Enclosing the natural occupation numbers of sydnone

Sydnone, C₂H₂N₂O₂, is the planar ring O–N–NH–CH–C(O), numbered 1 to 5 in that order, with O6 on C5. The ring atoms lie on a circle in the yz plane, with z pointing from its centre to O1 and numbers increasing from +z towards +y, and outside bonds are radial. It has O1–N2 = 1.35, N2–N3 = 1.29, N3–C4 = 1.34, C4–C5 = 1.45, C5–O1 = 1.41, C5–O6 = 1.20, N–H = 1.01 and C–H = 1.09 Å. Ĥ is the Coulomb Hamiltonian of 8 π electrons (36 more are frozen) in 6 orbitals: π₁² π₂² π₃² π₄² of Hartree–Fock (RHF) in cc-pVDZ, and the 2 virtual π combinations closest to the STO-3G space. Its rounded integrals define a finite-basis problem, not the continuum one. Energies are in mEh, with totals counted from E(RHF) = −335.411 Eh. The Fock levels are π₁ −725 (32% on O1), π₂ −573 (38% on N3), π₃ −521 (41% on O6), π₄ −320 (42% on C4), π₅ 133 (35% on N2) and π₆ 311 (52% on C5). Percentages are uncertified weights of orbitals on atoms and, below, of vectors in excitations i → a of the RHF determinant (only the largest are listed).

ψ is the lowest of 105 ¹A′ states (in Cs), and n₁ ≥ … ≥ n₆ are the eigenvalues of its spin-summed one-electron density matrix. Given sharp floors L under its energy and β under the next level, bound them from the energies E and occupations of trial states φ: the normalized Møller–Plesset wavefunctions through a given order. Bounds are rounded outwards. Widths are taken from the printed bounds; other table entries, intermediate steps and diagnostics use unrounded values.

As an exception, sums of occupations come from their rounded bounds. The margin (±) from Weyl's inequality is rounded up.

The second ¹A′ level (72% π₄ → π₅), rounded down, is β = 187. A verified Cholesky factorization of Ĥ − β plus a rank-one term proves that only ψ lies below it (this step needs the whole matrix, and is not timed below). A converged Temple bound gives L ≈ −62.8063. By Eckart, the angle between φ and ψ has sin²θ ≤ (E − L)/(β − L). Half of any orbital's occupation is a probability, sin²α, and no measurement separates two states by more than their angle, so α moves by at most θ. By min–max this holds for each n_k.

Order 2 lies 2.0004 above L, so θ ≤ arcsin √(2.0004/249.806) ≈ 0.08961. Its n₅ = 0.0850 has α = 0.2076, so ψ's lies between 2 sin²(0.2076 − θ) and 2 sin²(0.2076 + θ), in [0.027, 0.172]. Its n₄ = 1.9316 has α = 1.3848, so ψ's lies between 2 sin²(1.3848 − θ) and 2 sin²(1.3848 + θ), in [1.851, 1.982]. Weyl's inequality with the trace distance gives only n₅ = 0.0850 ± 0.179, which does not even prove it positive. The last column divides by the uncertified true n₅ = 0.120.
φ | dimension | ms to find φ | E − L | θ ≤ | true θ (uncertified) | n₄ of φ | of ψ | n₅ of φ | of ψ | width/n₅
RHF | 1 | <0.1 | 62.8 | 0.526 | 0.29 | 2 | [1.497, 2] | 0 | [0, 0.503] | 4.2
order 1 | 45 | 0.1 | 9.88 | 0.201 | 0.13 | 1.9647 | [1.785, 2] | 0.0448 | [0, 0.236] | 2.0
order 2 | 105 | 0.2 | 2.00 | 0.0897 | 0.060 | 1.9316 | [1.851, 1.982] | 0.0850 | [0.027, 0.172] | 1.2
order 3 | 105 | 0.2 | 0.465 | 0.0432 | 0.030 | 1.9143 | [1.875, 1.946] | 0.1048 | [0.069, 0.147] | 0.65
order 4 | 105 | 1 | 0.118 | 0.0218 | 0.015 | 1.9062 | [1.886, 1.924] | 0.1134 | [0.094, 0.135] | 0.34
order 6 | 105 | 1 | 0.00827 | 0.00576 | 0.0040 | 1.9010 | [1.895, 1.906] | 0.1185 | [0.113, 0.124] | 0.092
order 8 | 105 | 2 | 0.000564 | 0.00151 | 0.0011 | 1.9000 | [1.8986, 1.9013] | 0.1193 | [0.1179, 0.1208] | 0.024

With order 8's θ ≤ 0.00151:
occupation | φ's natural orbital | in φ | α | in ψ
n₁ | 81% π₁ | 1.9945 | 1.5181 | [1.99413, 1.99477]
n₂ | 72% π₂ | 1.9758 | 1.4606 | [1.9751, 1.9765]
n₃ | 79% π₃ | 1.9715 | 1.4512 | [1.9708, 1.9723]
n₄ | 91% π₄ | 1.9000 | 1.3452 | [1.8986, 1.9013]
n₅ | 98% π₅ | 0.1193 | 0.2468 | [0.1179, 0.1208]
n₆ | 98% π₆ | 0.0390 | 0.1400 | [0.0381, 0.0398]

The weak occupations, from n₅ on, add up to [0.1560, 0.1606], while 8 less the others gives [0.1551, 0.1614]. Between 0.02 and 1.98, a common rule for choosing active orbitals, lie n₂ to n₆, and provably no others. Lowering L by 0.1 would widen n₅ to [0.101, 0.140], by 1 to [0.066, 0.187] and by 10 to [0.004, 0.370].